Entropy of the lattice gas with at most three particles to a bond on the Shastry–Sutherland lattice

The infinite Shastry–Sutherland lattice has sites A, B, C and D in each cell (x,y). The bonds are A–B, A–B(−1,0), A–C, A–C(0,−1), A–D(−1,−1), B–C, B–D, B–D(0,−1), C–D, C–D(−1,0) and their translates, where a bare letter means cell 0. Each site holds n = 0 to 3 particles, and cᵢⱼ is 1 if nᵢ + nⱼ > 3 and otherwise 0. The Boltzmann weight has a factor (1 − cᵢⱼ) for each bond. Z sums these weights on a box of N sites with free boundaries. Bound p = lim (ln Z)/N, the entropy per site.

Bounds are rounded outwards (lower ones down, upper ones up). Gaps and percentages come from the printed numbers.

Give the states 0, 1, 2, 3 independent probabilities (1/2, 1/2, 0, 0) on A, B and C; (1/3, 1/3, 1/3, 0) on D, which breaks no exclusion. No state has an entropy above p, so p ≥ 0.7945.

Order the sites by y, then x, then letter, and write the weight as a product of one factor W per site, which depends on that site and on a few earlier ones, its shield. Summing over the last site turns its W into a number R(shield), and so on backwards, so each site multiplies Z by between min R and max R. Moving a positive factor from some sites in one W to their translates in another leaves p unchanged, and can make R more even. Each site is numbered 0, and its shield 1, 2, … is the first k of its list, but always includes those before the semicolon, with which it interacts.
A: B(−1,0), C(0,−1), D(−1,−1); D(−1,0), D(0,−1), C(1,−1)
B: A, D(0,−1); D(−1,0), C(1,−1), D(1,−1), C(2,−1)
C: B, A, D(−1,0); D(1,−1), D(−2,0), C(1,−1)
D: C, B; D(1,−1), D(−1,0), C(1,−1), D(0,−1)
States that break an exclusion within the shield cannot occur, and are left out.

With nothing moved, only the sites that interact with site 0 matter.
A: With the exclusion already obeyed on 1–3 and 2–3, W = (1 − c₀₁)(1 − c₀₂)(1 − c₀₃), so R(000) = 4, R(001) = R(010) = R(011) = R(100) = R(101) = R(110) = R(111) = 3, R(003) = R(030) = R(130) = R(230) = R(300) = R(310) = R(320) = R(330) = 1, and otherwise R = 2.
B: W = (1 − c₀₁)(1 − c₀₂), so R(00) = 4, R(01) = R(10) = R(11) = 3, R(02) = R(12) = R(20) = R(21) = R(22) = 2, and otherwise R = 1.
C: With the exclusion already obeyed on 1–2, W = (1 − c₀₁)(1 − c₀₂)(1 − c₀₃). The 40 sums run from R(003) = 1 to R(000) = 4.
D: With the exclusion already obeyed on 1–2, W = (1 − c₀₁)(1 − c₀₂), so R(00) = 4, R(01) = R(10) = R(11) = 3, R(03) = R(30) = 1, and otherwise R = 2.
Hence 1 × 1 × 1 × 1 ≤ e^(4p) ≤ 4 × 4 × 4 × 4, and 0.000 ≤ p ≤ 1.387.

At k = 2, move factors from 2 of B to 0 of D; 1 of A to 0 of B; 2 of A to 0 of C; 3 of A to 0 of D; 1 of B to 0 of A; 2 of D to 0 of B and 1 of D to 0 of C.
A: With the exclusion already obeyed on 1–3 and 2–3, W = (1 − c₀₁)(1 − c₀₂)(1 − c₀₃) · (12/11)^(n₁² + n₂² + n₃²) · (19/20)^(n₀²). The 30 sums run from R(003) = 2.188 to R(330) = 4.788.
B: W = (1 − c₀₁)(1 − c₀₂) · (8/7)^n₂ · (11/12)^(n₀²) · (20/19)^(n₁²) · (8/9)^(n₀²), so R(00) = 2.414, R(01) = 2.578, R(02) = 2.370, R(03) = 1.493, R(10) = 2.374, R(11) = 2.714, R(12) = 2.495, R(13) = 1.571, R(20) = 2.228, R(21) = 2.546, R(22) = 1.6036 + 1.3066 ≈ 2.910, R(23) = 1.833, R(30) = 1.587, R(31) = 1.813, R(32) = 2.072, R(33) = 2.368.
C: With the exclusion already obeyed on 1–2, W = (1 − c₀₁)(1 − c₀₂)(1 − c₀₃) · (11/12)^(n₀²) · (8/9)^(n₀²). The 40 sums run from R(003) = 1.000 to R(000) = 1 + 0.815 + 0.441 + 0.158 = 2.414.
D: With the exclusion already obeyed on 1–2, W = (1 − c₀₁)(1 − c₀₂) · (7/8)^n₀ · (11/12)^(n₀²) · (9/8)^(n₁² + n₂²), so R(00) = 1 + 0.802 + 0.541 + 0.306 = 2.649, R(01) = R(10) = 1.125 + 0.902 + 0.608 = 2.635, R(02) = R(20) = 1.602 + 1.285 = 2.887, R(03) = R(30) = 2.887, R(11) = 1.266 + 1.015 + 0.684 = 2.965, R(12) = R(21) = 1.802 + 1.445 = 3.247.
Hence, rounding outwards, 2.188 × 1.492 × 1.000 × 2.635 ≤ e^(4p) ≤ 4.789 × 2.911 × 2.414 × 3.248, and 0.537 ≤ p ≤ 1.174.

Next, arbitrary moved factors are optimized for each side separately, the lower one by a local search. The upper bound is then the Markov entropy decomposition, which replaces the entropy per site by that of a site given its shield. Gaps are relative to Δ ≈ 0.944, the midpoint of the best bounds.
k | shield states | p ≥ | p ≤ | gap/Δ | time
2 | 96 | 0.934 | 0.979 | 4.8% | 0.2 s
3 | 174 | 0.934 | 0.970 | 3.8% | 0.4 s
4 | 525 | 0.934 | 0.956 | 2.3% | 0.7 s
5 | 1,666 | 0.934 | 0.947 | 1.4% | 4 s
6 | 4,374 | 0.9421 | 0.9459 | 0.40% | 21 s

The Bethe approximation, 0.9506, lies 0.50% of Δ above the best upper bound. At k = 4, the upper bound is 1.387 with nothing moved, 0.993 with one-site factors, 0.959 with pairs and 0.956 with triples, as with all factors.

The local distribution that attains the k = 6 upper bound has, uncertified, ⟨nᵢ⟩ = 0.718, against 0.625 in the product state. With an added weight w^(nᵢ) for each site, w = 10/11 gives p ≤ 0.8789 and w = 11/10 gives p ≤ 1.0158. As p is convex in ln w, with slope ⟨nᵢ⟩, chords to p ≥ 0.9421 prove 0.66 ≤ ⟨nᵢ⟩ ≤ 0.78, averaged over sites.